Handy–Bessis bounds for the double well x¹⁰ − x⁸ + 0.25x⁶ + x⁴ − x²

A particle on the whole line has H = p² + V, with V = x¹⁰ − x⁸ + 0.25x⁶ + x⁴ − x² and ħ = 2m = 1. V has local minima of −0.250 at x ≈ ±0.707; a local maximum of 0 at x = 0. Bound the lowest level, E₀.

Bounds, including derived ones, are rounded outwards (lower ones down, upper ones up). Widths come from the printed numbers.

The lowest state has no node, so μₜ = ∫xᵗψ dx are the moments of a positive measure. For a test function h, (H − E)h = R with
  R = −h″ + (x¹⁰ − x⁸ + 0.25x⁶ + x⁴ − x² − E)h.
At E = E₀, ∫Rψ dx = 0. Taking h = xᵗ for even t gives
  μₜ₊₁₀ − μₜ₊₈ + 0.25μₜ₊₆ + μₜ₊₄ − μₜ₊₂ − Eμₜ − t(t − 1)μₜ₋₂ = 0
With μ₀ = 1, in terms of E, μ₂, μ₄, μ₆ and μ₈,
  μ₁₀ = E + μ₂ − μ₄ − 0.25μ₆ + μ₈
  μ₁₂ = 2 + E + μ₂ + Eμ₂ − 1.25μ₆ + 0.75μ₈
  μ₁₄ = (32 + 12E + 204μ₂ + 16Eμ₂ + 4μ₄ + 16Eμ₄ − 3μ₆ − 8μ₈)/16
  μ₁₆ = (24 − 8E + 184μ₂ + 12Eμ₂ + 500μ₄ + 16Eμ₄ + 6μ₆ + 16Eμ₆ − 11μ₈)/16
  μ₁₈ = (−64 − 44E + 532μ₂ − 32Eμ₂ + 1932μ₄ + 48Eμ₄ + 3675μ₆ + 64Eμ₆ − 20μ₈ + 64Eμ₈)/64

Their Hankel matrix must be positive. For instance,
  μ₆μ₁₀ − μ₈² = Eμ₆ + μ₂μ₆ − μ₄μ₆ − 0.25μ₆² + μ₆μ₈ − μ₈² ≥ 0
  μ₈μ₁₂ − μ₁₀² = (−16E² − 32Eμ₂ + 32Eμ₄ + 8Eμ₆ + 32μ₈ − 16Eμ₈ − 16μ₂² + 32μ₂μ₄ + 8μ₂μ₆ − 16μ₂μ₈ + 16Eμ₂μ₈ − 16μ₄² − 8μ₄μ₆ + 32μ₄μ₈ − μ₆² − 12μ₆μ₈ − 4μ₈²)/16 ≥ 0
Where that fails, some h has R > 0, which the integral above forbids at E₀. At E = 0.3,
  h = x⁴ − 10x² + 27
  h″ = 12x² − 20
  R = x¹⁴ − 11x¹² + 37.25x¹⁰ − 28.5x⁸ − 4.25x⁶ + 36.7x⁴ − 36x² + 11.9
R is positive, with minimum 1.3 at x ≈ ±0.795. As h > 0 too, the local energy E + R/h exceeds E, and E₀ > 0.3 (Barta).
At E = 1.7,
  h = x⁶ − 20x⁴ + 120x² − 150
  h″ = 30x⁴ − 240x² + 240
  R = x¹⁶ − 21x¹⁴ + 140.25x¹² − 274x¹⁰ + 159x⁸ + 100.8x⁶ − 266x⁴ + 186x² + 15
R is positive, with minimum 15 at x = 0. Here h changes sign at x ≈ ±1.30. Kept only where h < 0, so that hR < 0, the test function is a trial state of energy below E, so E₀ < 1.7.
The table has the best bounds found as more moments are used, each with an exactly checked h. Diagonalization guides the search for E. The interval's width is relative to the first excitation energy, E₁ − E₀ ≈ 3.39.

moments up to | largest parity block | E₀ | width | seconds
x¹⁰ | 3 | ≥ −0.3 | — | 0.03
x¹² | 4 | ≥ −0.3 | — | 0.03
x¹⁴ | 4 | ≥ 0.4 | — | 0.04
x¹⁶ | 5 | [0.99, 1.50] | 0.15 | 0.04
x²⁰ | 6 | [0.99, 1.085] | 0.028 | 0.05
x²⁴ | 7 | [1.043, 1.071] | 0.0083 | 0.06
x²⁸ | 8 | [1.046, 1.0525] | 0.0019 | 0.08
x³² | 9 | [1.05119, 1.0523] | 3.3×10⁻⁴ | 0.1
x⁴⁰ | 11 | [1.051395, 1.051437] | 1.2×10⁻⁵ | 0.1

Any positive factor may multiply both the measure and the test function, which changes the recursion. With moments up to x²⁰, and factors scaled to the diagonalized state's size:

factor | E₀ | width
exp(−0.4x²) | [1.006, 1.12] | 0.034
exp(−x²) | [1.025, 1.17] | 0.043
exp(−2x²) | [0.91, 1.091] | 0.053
exp(−0.3x⁴) | [1.042, 1.076] | 0.010
exp(−0.6x⁴) | [1.005, 1.0540] | 0.014
exp(−1.6x⁴) | ≤ 1.40 | —

With the factor exp(−0.3x⁴),
  R = −h″ + 2.4x³h′ + (x¹⁰ − x⁸ − 1.19x⁶ + x⁴ + 2.6x² − E)h
  μₜ₊₁₀ − μₜ₊₈ − 1.19μₜ₊₆ + μₜ₊₄ + 0.2(12t + 13)μₜ₊₂ − Eμₜ − t(t − 1)μₜ₋₂ = 0
At E = 1,
  h = x⁸ − 7x⁶ + 17x⁴ − 32x² + 63.4
  h′ = 8x⁷ − 42x⁵ + 68x³ − 64x
  h″ = 56x⁶ − 210x⁴ + 204x² − 64
  R = x¹⁸ − 8x¹⁶ + 22.81x¹⁴ − 39.67x¹² + 89.97x¹⁰ − 128.32x⁸ + 50.954x⁶ + 19.6x⁴ − 7.16x² + 0.6
R is positive, with minimum 0.077 at x ≈ ±0.372. Also h > 0, so E₀ > 1.
At E = 1.13,
  h = x⁶ − 3x⁴ + 6.6x² − 12
  h′ = 6x⁵ − 12x³ + 13.2x
  h″ = 30x⁴ − 36x² + 13.2
  R = x¹⁶ − 4x¹⁴ + 8.41x¹² − 14.03x¹⁰ + 18.146x⁸ − 16.85x⁶ + 10.23x⁴ − 2.658x² + 0.36
R is positive, with minimum 0.13 at x ≈ ±0.464. Here h changes sign at x ≈ ±1.54, so E₀ < 1.13.

moments up to | E₀ with this factor | width | seconds
x¹⁰ | ≥ −0.1 | — | 0.03
x¹² | [−0.1, 1.8] | 0.56 | 0.04
x¹⁴ | [0.71, 1.8] | 0.32 | 0.04
x¹⁶ | [0.71, 1.11] | 0.12 | 0.05
x²⁰ | [1.042, 1.076] | 0.010 | 0.06
x²⁴ | [1.0467, 1.0530] | 0.0019 | 0.07
x²⁸ | [1.0508, 1.05182] | 3.0×10⁻⁴ | 0.08
x³² | [1.051353, 1.05150] | 4.3×10⁻⁵ | 0.1
x⁴⁰ | [1.0514021, 1.0514060] | 1.2×10⁻⁶ | 0.2

E₀ is concave in the coefficient of x² in V, with slope ⟨x²⟩. The same method gives E₀ ≥ 0.964318 at −1.3 and E₀ ≥ 1.1361821 at −0.7. The chords to E₀ ≤ 1.0514060 at −1 put ⟨x²⟩ in [0.2825, 0.2903], and diagonalization gives 0.2864.

Let E* be the lowest level for odd states. With test functions x exp(−0.3x⁴) h,
  R = −h″ + (2.4x³ − 2x⁻¹)h′ + (x¹⁰ − x⁸ − 1.19x⁶ + x⁴ + 5x² − E)h
  μₜ₊₁₀ − μₜ₊₈ − 1.19μₜ₊₆ + μₜ₊₄ + 0.2(12t + 25)μₜ₊₂ − Eμₜ − t(t + 1)μₜ₋₂ = 0
  μ₁₀ = E − 5μ₂ − μ₄ + 1.19μ₆ + μ₈
  μ₁₂ = 6 + E − 5μ₂ + Eμ₂ − 10.8μ₄ + 0.19μ₆ + 2.19μ₈
  μ₁₄ = (60000 + 21900E + 90500μ₂ + 10000Eμ₂ − 119900μ₄ + 10000Eμ₄ − 129939μ₆ + 23800μ₈)/10000
At E = 4.41,
  h = x⁸ − 6.6x⁶ + 16.75x⁴ − 30.6x² + 41.4
  h′ = 8x⁷ − 39.6x⁵ + 67x³ − 61.2x
  h″ = 56x⁶ − 198x⁴ + 201x² − 61.2
  R = x¹⁸ − 7.6x¹⁶ + 22.16x¹⁴ − 38.496x¹² + 69.6675x¹⁰ − 120.686x⁸ + 121.79x⁶ − 55.1475x⁴ + 6.946x² + 1.026
R is positive, with minimum 0.10 at x ≈ ±0.734. Also h > 0, so E* > 4.41.
At E = 4.5,
  h = x¹⁰ − 15x⁸ + 80x⁶ − 193x⁴ + 353x² − 472.5
  h′ = 10x⁹ − 120x⁷ + 480x⁵ − 772x³ + 706x
  h″ = 90x⁸ − 840x⁶ + 2400x⁴ − 2316x² + 706
  R = x²⁰ − 16x¹⁸ + 93.81x¹⁶ − 254.15x¹⁴ + 464.8x¹² − 883.33x¹⁰ + 1368.93x⁸ − 1182.525x⁶ + 495.4x⁴ − 91x² + 8.25
R is positive, with minimum 0.35 at x ≈ ±0.862. Here h changes sign at x ≈ ±1.65, so E* < 4.5.
Moments up to x⁴⁰ put E* in [4.4406824, 4.440691], and E* − E₀ in [3.3892764, 3.3892889].